Consistent marginals for the spin-(2, ½, ½) Heisenberg diamond chain with bonds between its nodes

Each cell n ∈ ℤ has spins aₙ, bₙ and cₙ of lengths 2, ½ and ½ (ħ = 1), and

H = Σₙ [aₙ·bₙ + aₙ·cₙ + bₙ·aₙ₊₁ + cₙ·aₙ₊₁ + 0.5 bₙ·cₙ − 0.25 aₙ·aₙ₊₁].

Bound the ground-state energy per cell, e, by requiring a cluster's density matrix to look translation invariant.

Gaps and percentages come from the printed, rounded numbers, unless stated otherwise.

On the consecutive sites a₁, b₁, c₁, a₂, b₂, c₂ (written a₁…c₂), sharing each term equally among its copies gives

K = (1/2) (a₁·b₁ + a₂·b₂ + a₁·c₁ + a₂·c₂) + b₁·a₂ + c₁·a₂ + (1/4) (b₁·c₁ + b₂·c₂) − (1/4) a₁·a₂,

whose translates add up to H. The lowest sectors of K begin at −4.059 for total spin 1 (14 multiplets), −5.991 for 2 (16) and −5.156 for 3 (15). So e ≥ −5.991 (bounds are verified and rounded outwards). Averaged over translations, the true state has the same reduced density matrix (marginal) on a₁b₁c₁ and a₂b₂c₂, and minimizing ⟨K⟩ under that condition raises the bound to −5.875. To see what matters, each row below requires one more operator to have the same mean on all its copies in the cluster. Each was picked for its gain and simplicity, from up to 13 tried at that step.

operator | copies' means in the previous optimal density matrix | e ≥ | part of the full gain so far | lost if only this row is dropped (from unrounded values)
{bₙ·aₙ, aₙ·cₙ} (anticommutator) | 2.48, 3.64 | −5.897 | 81% | under 0.1%
aₙ·bₙ | −1.217, −1.262 | −5.89501 | 83% | 17%
aₙ·cₙ | −1.211, −1.290 | −5.880 | 96% | 17%
bₙ·cₙ | 0.250, 0.213 | −5.875 | 100% | 4%

The multipliers of these conditions add terms that cancel between translates. Rounded, they give the certificate

K′ = a₁·b₁ + a₁·c₁ + b₁·a₂ + c₁·a₂ + 2 b₁·c₁ − 1.5 b₂·c₂ − 0.25 a₁·a₂.

The multiplier of {bₙ·aₙ, aₙ·cₙ} rounds to zero. The lowest sectors of K′ begin at −5.875 for total spin 2, −5.875 for 3 and −5.875 for 4. So e ≥ −5.875.

Matrix-product states of bond dimension χ give e ≤ −5.413 (χ = 2), −5.683 (χ = 4), −5.696 (χ = 8) and −5.697 (χ = 16 to 32). The best product state found has −4.875, so the correlation energy is about 0.822. The table's three lower bounds impose no condition, equal means for the terms of H, and equal marginals. The gap from the third to −5.697 is given relative to the correlation energy.

best cluster tried of each length | states | no condition | terms of H | marginals | gap | time
a₁…a₂ | 100 | −5.875 | −5.875 | −5.875 | 22% | 0.2 s
a₁…b₂ | 200 | −5.949 | −5.875 | −5.875 | 22% | 0.2 s
a₁…c₂ | 400 | −5.991 | −5.875 | −5.875 | 22% | 0.3 s
a₁…a₃ | 2000 | −5.792 | −5.781 | −5.781 | 10% | 0.8 s
a₁…b₃ | 4000 | −5.840 | −5.780 | −5.765 | 8.3% | 2 s
a₁…c₃ | 8000 | −5.870 | −5.779 | −5.743 | 5.6% | 6 s

Hence −5.743 ≤ e ≤ −5.697. The lower bound comes from the marginals on a₁…c₃, by a separate certificate that is not printed. On a₁…c₃, operators outside H close 44% of the gap left at −5.779.

uncertified mean | optimum on 6 spins | on 9 | trial state
aₙ·bₙ | −1.250 | −1.227 | −1.221
aₙ·cₙ | −1.250 | −1.227 | −1.221
bₙ·aₙ₊₁ | −1.250 | −1.227 | −1.221
cₙ·aₙ₊₁ | −1.250 | −1.227 | −1.221
bₙ·cₙ | 0.250 | 0.250 | 0.250
aₙ·aₙ₊₁ | 4.000 | 3.845 | 3.753
{bₙ·aₙ, aₙ·cₙ} | 2.964 | 2.848 | 2.817

The optimum has entropy 2.32 bits on a₁…c₂ but 2.61 on a₁b₁c₁, a drop that no translation-invariant state can have. On a₁…c₃ the drop is 0.45 bits.

With coefficient g on O = aₙ·aₙ₊₁, equal marginals within a₁…c₃ and freshly optimized trial states with χ ≤ 16 give:

g | e ≥ | e ≤ | product state | gap | ⟨O⟩ at the optimum | in the trial state
−0.125 | −5.265 | −5.230 | −4.375 | 4.1% | 3.809 | 3.715
−0.25 | −5.743 | −5.697 | −4.875 | 5.6% | 3.845 | 3.753
−0.375 | −6.226 | −6.168 | −5.375 | 7.3% | 3.871 | 3.782
−0.5 | −6.711 | −6.642 | −5.875 | 9.0% | 3.891 | 3.806
−0.75 | −7.687 | −7.598 | −6.875 | 12% | 3.919 | 3.841